Quantum energy of scalar vibrations on the bow-tie lattice at T = 1/10

The infinite bow-tie lattice has sites A and B in each cell (r₁,r₂). The bonds are A–A(1,0), A–B, A–B(−1,0), A–B(0,−1), A–B(−1,−1) and their translates, where a bare letter means cell 0. Each site has one displacement u, with mass 1 on A and 2 on B. Bonds have energy ½κ(u − u′)², with κ = 1 on every bond. With ħ and Boltzmann's constant 1, bound W, the excess of the quantum over the classical mean energy per mode.

Bounds are rounded outwards (lower ones down, upper ones up), and the gaps between them come from the printed numbers. The factor by which the site weights grow is rounded up to a multiple of 1/2.

W is the mean of g = T(y coth y − 1), y = 5√x, over the eigenvalues x = ω² of D, the matrix of force constants with each row divided by the mass of its site. As a sum of 2Tx/(x + ν²) over Matsubara frequencies ν, g(x) has derivatives of alternating sign. The absolute entries of D map the site weights (3, 1) to (28, 8), at most 19/2 times as much, so x ≤ 19/2.

Site A has four springs to mass 2 and two springs to mass 1, so Dᵢᵢ = 6 and (D²)ᵢᵢ = 6² + 4×1/2 + 2×1 = 40.
Site B has four springs to mass 1, so Dᵢᵢ = 2 and (D²)ᵢᵢ = 2² + 4×1/2 = 6.

For k = 0, 1, …, the moments mₖ = ⟨xᵏ⟩ begin 1, 4, 23, 151, 1044, 7409, 106981/2, 782573/2. The means of (19/2 − x)xᵏ begin 11/2, 15, 135/2, 781/2, 2509, 16895.

A Gauss, Radau or Lobatto rule replaces the spectrum by a few weighted nodes with the same moments up to order K, fixing none, one or both ends of x's range as nodes. The others are the roots of a polynomial that is orthogonal under the weight which vanishes at those ends. The rule integrates a Hermite interpolant of g, whose remainder has one sign, so rules with a node at 0 give lower bounds and the others upper bounds.
K = 1: Lobatto gives (11/19) g(0) + (8/19) g(19/2), so W ≥ 0.606.
   Gauss gives g(4), so W ≤ 0.901.
K = 2: Radau gives (7/23) g(0) + (16/23) g(23/4), so W ≥ 0.764.
   Radau gives (121/149) g(30/11) + (28/149) g(19/2) ≈ 0.5893 + 0.2708, so W ≤ 0.861.
K = 3: Lobatto gives (13/57) g(0) + (2/3) g(9/2) + (2/19) g(19/2) ≈ 0 + 0.640 + 0.152, so W ≥ 0.792.
   Gauss, from the roots of 7x² − 59x + 75, gives 0.5404 g((59 − √1381)/14) + 0.4596 g((59 + √1381)/14) ≈ 0.2834 + 0.5563, so W ≤ 0.840.
K = 4: Radau, from the roots of 75x² − 703x + 1211, gives (124/1211) g(0) + 0.4917 g(2.275) + 0.40594 g(7.0988) ≈ 0 + 0.3216 + 0.5002, so W ≥ 0.821.
   Radau, from the roots of 585x² − 4541x + 5205, gives 0.4971 g(1.398) + 0.46948 g(6.3644) + 0.03337 g(19/2) ≈ 0.2442 + 0.5452 + 0.0481, so W ≤ 0.838.
K = 5: Lobatto, from the roots of 5205x² − 45105x + 67469, gives 0.07152 g(0) + 0.47920 g(1.9222) + 0.43145 g(6.7435) + 0.01783 g(19/2) ≈ 0 + 0.28427 + 0.51706 + 0.02569, so W ≥ 0.8270.
   Gauss, from the roots of 31x³ − 398x² + 1406x − 1151, gives 0.41351 g(1.1719) + 0.26250 g(4.3017) + 0.32399 g(7.3651) ≈ 0.1825 + 0.2460 + 0.4072, so W ≤ 0.8357.
K = 6: Radau, from the roots of 9208x³ − 135089x² + 575757x − 614281, gives 0.04541 g(0) + 0.44934 g(1.6055) + 0.2630 g(5.472) + 0.2422 g(7.593) ≈ 0 + 0.2397 + 0.2813 + 0.3095, so W ≥ 0.8305.
   Radau, from the roots of 91684x³ − 1045517x² + 3136881x − 2233349, gives 0.3521 g(1.039) + 0.2554 g(3.336) + 0.3831 g(7.029) + 0.009442 g(19/2) ≈ 0.1443 + 0.2077 + 0.4695 + 0.0136, so W ≤ 0.8351.

Gaps are relative to the last row's midpoint, W ≈ 0.833, and some odd K are skipped.
K | W ≥ | W ≤ | gap/W
6 | 0.8305 | 0.8351 | 0.55%
7 | 0.8311 | 0.8338 | 0.32%
8 | 0.8319 | 0.8336 | 0.20%
10 | 0.83271 | 0.83326 | 0.066%
12 | 0.83286 | 0.83310 | 0.029%
14 | 0.832945 | 0.833028 | 0.010%
16 | 0.832974 | 0.833010 | 0.0043%
18 | 0.832982 | 0.832997 | 0.0018%
20 | 0.8329885 | 0.8329937 | 0.00062%
These rules and 20 exact moments took 0.2 s. The Wigner–Kirkwood series begins 10/3 − 575/18 + 94375/189 − 181250/21 ≈ −8160, with growing terms. At K = 8, knowing only x ≤ 19 gives W ≤ 0.8337, and having no ceiling W ≤ 0.8338, which multiply the gap by 1.1 and 1.1.

Taking diagonal elements on A alone, with moments 1, 6, 40, 276, 1947, 13974, …, bounds its kinetic energy per coordinate: 0.5970017 ≤ ⟨p²/2m⟩ ≤ 0.5970033, where classically it is 1/20.